Delsarte–Yudin bounds for 50 particles on the sphere S² with the dome-shaped repulsion max(0, 1 − (r/0.8)²)²

N = 50 classical particles lie on the unit sphere in ℝ³, and r is the chord between two. The energy E sums max(0, 1 − (r/0.8)²)² over all 1225 pairs, and E₀ is its minimum. Particles may coincide.

Bounds are rounded outwards (lower ones down, upper ones up). Gaps and the slack on the trial come from the printed bounds, and shares of the slack are rounded so that they add up.

Write max(0, 1 − (r/0.8)²)² as f(t), with t = x·y = 1 − r²/2. The zonal polynomials of S² are P₁ = t, P₂ = (3t² − 1)/2, P₃ = (5t³ − 3t)/2, P₄ = (35t⁴ − 30t² + 3)/8, P₅ = (63t⁵ − 70t³ + 15t)/8, … By the addition theorem, each structure factor S_k = 1 + (1/25) Σ_pairs P_k(t) is a sum of squares. For h = Σ c_k P_k,
E = 1250 c₀ − 25 h(1) + Σ_pairs (f − h) + 25 Σ_(k≥1) c_k S_k,
so E₀ ≥ 1250 c₀ − 25 h(1) if h ≤ f and c₁, c₂, … ≥ 0. Numerically f = 0.0533 + 0.147 P₁ + 0.207 P₂ + 0.221 P₃ + 0.193 P₄ + 0.137 P₅ + 0.0729 P₆ + 0.0181 P₇ − 0.0156 P₈ − 0.0264 P₉ − 0.0201 P₁₀ + … The negative P₈ term rules out h = f.

Linear programs find h, and interval arithmetic proves h ≤ f. The dual optimum (uncertified) gives a particle w partners at each contact point t, and its first negative S_k shows the least degree worth trying next. Up to degree 4 nothing beats h = 0 noticeably.
degree | t (w) with w ≥ 0.01 | f(t) | lower bound | next S_k ≤ −0.002 (k ≤ 30) | seconds
5 | −0.78 (13.5), −0.026 (21.7), 0.733 (13.8) | 0, 0, 0.027 | 9.4 | S₆ = −14 | 0.07
7 | −0.886 (7.2), −0.446 (14.1), 0.168 (15.6), 0.721 (11.1), 1 (1) | 0, 0, 0, 0.016, 1 | 29.46 | S₈ = −0.042 | 0.08
9 | −0.886 (7.2), −0.446 (14.1), 0.167 (15.6), 0.72 (11.2), 1 (1) | 0, 0, 0, 0.016, 1 | 29.46 | S₁₁ = −4.9 | 0.08
12 | −0.896 (6.5), −0.504 (11.9), −0.16 (4.8), 0.194 (13.6), 0.72 (11.1), 1 (1) | 0, 0, 0, 0, 0.016, 1 | 29.86 | S₁₃ = −3.7 | 0.06
30 | −0.91 (5.5), …, 0.126 (1.5), 0.259 (7.3), 0.718 (11), 1 (1.1) | 0, …, 0, 0, 0.014, 1 | 30.20 | – | 0.1

The best of 300 descents puts the particles on 25 sites, to within r = 0.02: 1 site holding 3, 23 sites holding 2 and 1 site holding 1. Between sites t runs from −0.966 to 0.84. Its S_k start 0.019, 0.015, 0.013, 0.046, 0.028, 0.088, 0.070, 3.7, 9.3, 1.9. Its verified energy gives 30.20 ≤ E₀ ≤ 32.44. Relative to the upper bound, the gap is 71% at degree 5, 9.2% at 7, 9.2% at 9, 8.0% at 12 and 6.9% at 30.

A short certificate is exactly
h = 0.04384 + 0.1274 P₁ + 0.1854 P₂ + 0.211 P₃ + 0.1889 P₄ + 0.1376 P₅ + 0.0728 P₆ + 0.027 P₇ + 0.0044 P₁₁ + 0.0016 P₁₂,
with h ≤ f proved on 19 subintervals. It has h(1) = 0.99994 against f(1) = 1, so E₀ ≥ 29.80. Its slack on the trial is 2.64. From unrounded values, the S_k supply 29.5% of that, including S₁ (2.3%), S₂ (2.7%), S₃ (2.5%), S₄ (8.2%), S₅ (3.6%) and S₆ (6.1%). The table shares out the rest, assigning the trial's pairs to the nearest local minimum of f − h.
t | P₁, P₂, P₃, P₄, P₅, P₆, P₇, P₁₁, P₁₂ | f | h | pairs | share of slack
−0.896 | −0.896, 0.704, −0.454, 0.184, 0.066, −0.263, 0.38, 0.08, 0.078 | 0 | −0.00006 | 158 | 9.5%
−0.507 | −0.507, −0.114, 0.435, −0.3, −0.074, 0.319, −0.237, −0.041, 0.227 | 0 | −0.00009 | 274 | 3.4%
−0.159 | −0.159, −0.462, 0.228, 0.283, −0.264, −0.159, 0.273, 0.228, −0.094 | 0 | −0.00006 | 116 | 1.3%
0.195 | 0.195, −0.443, −0.274, 0.239, 0.303, −0.091, −0.293, −0.183, −0.176 | 0 | −0.00005 | 355 | 11.6%
0.72 | 0.72, 0.278, −0.147, −0.393, −0.392, −0.19, 0.082, −0.048, −0.218 | 0.01563 | 0.01562 | 296 | 44.7%
1 | 1, 1, 1, 1, 1, 1, 1, 1, 1 | 1.00000 | 0.99994 | 26 | under 0.1%

The same h gives E₀ ≥ 0.02192N² − 0.49997N for every N.
N | lower | trial's sites × occupancy | upper
48 | 26.50 | 24×2 | 28.21
49 | 28.13 | 24×2 + 1×1 | 30.31
50 | 29.80 | 1×3 + 23×2 + 1×1 | 32.44
51 | 31.51 | 25×2 + 1×1 | 34.40
52 | 33.27 | 26×2 | 36.26

Must particles come close? If all pairs have r ≥ r₀, h ≤ f is only needed there, and degree 30 gives E ≥ 30.33 for r₀ = 0.05, E ≥ 31.03 for r₀ = 0.1 and E ≥ 34.13 for r₀ = 0.2. The last exceeds the upper bound, so every ground state has a pair with r < 0.2.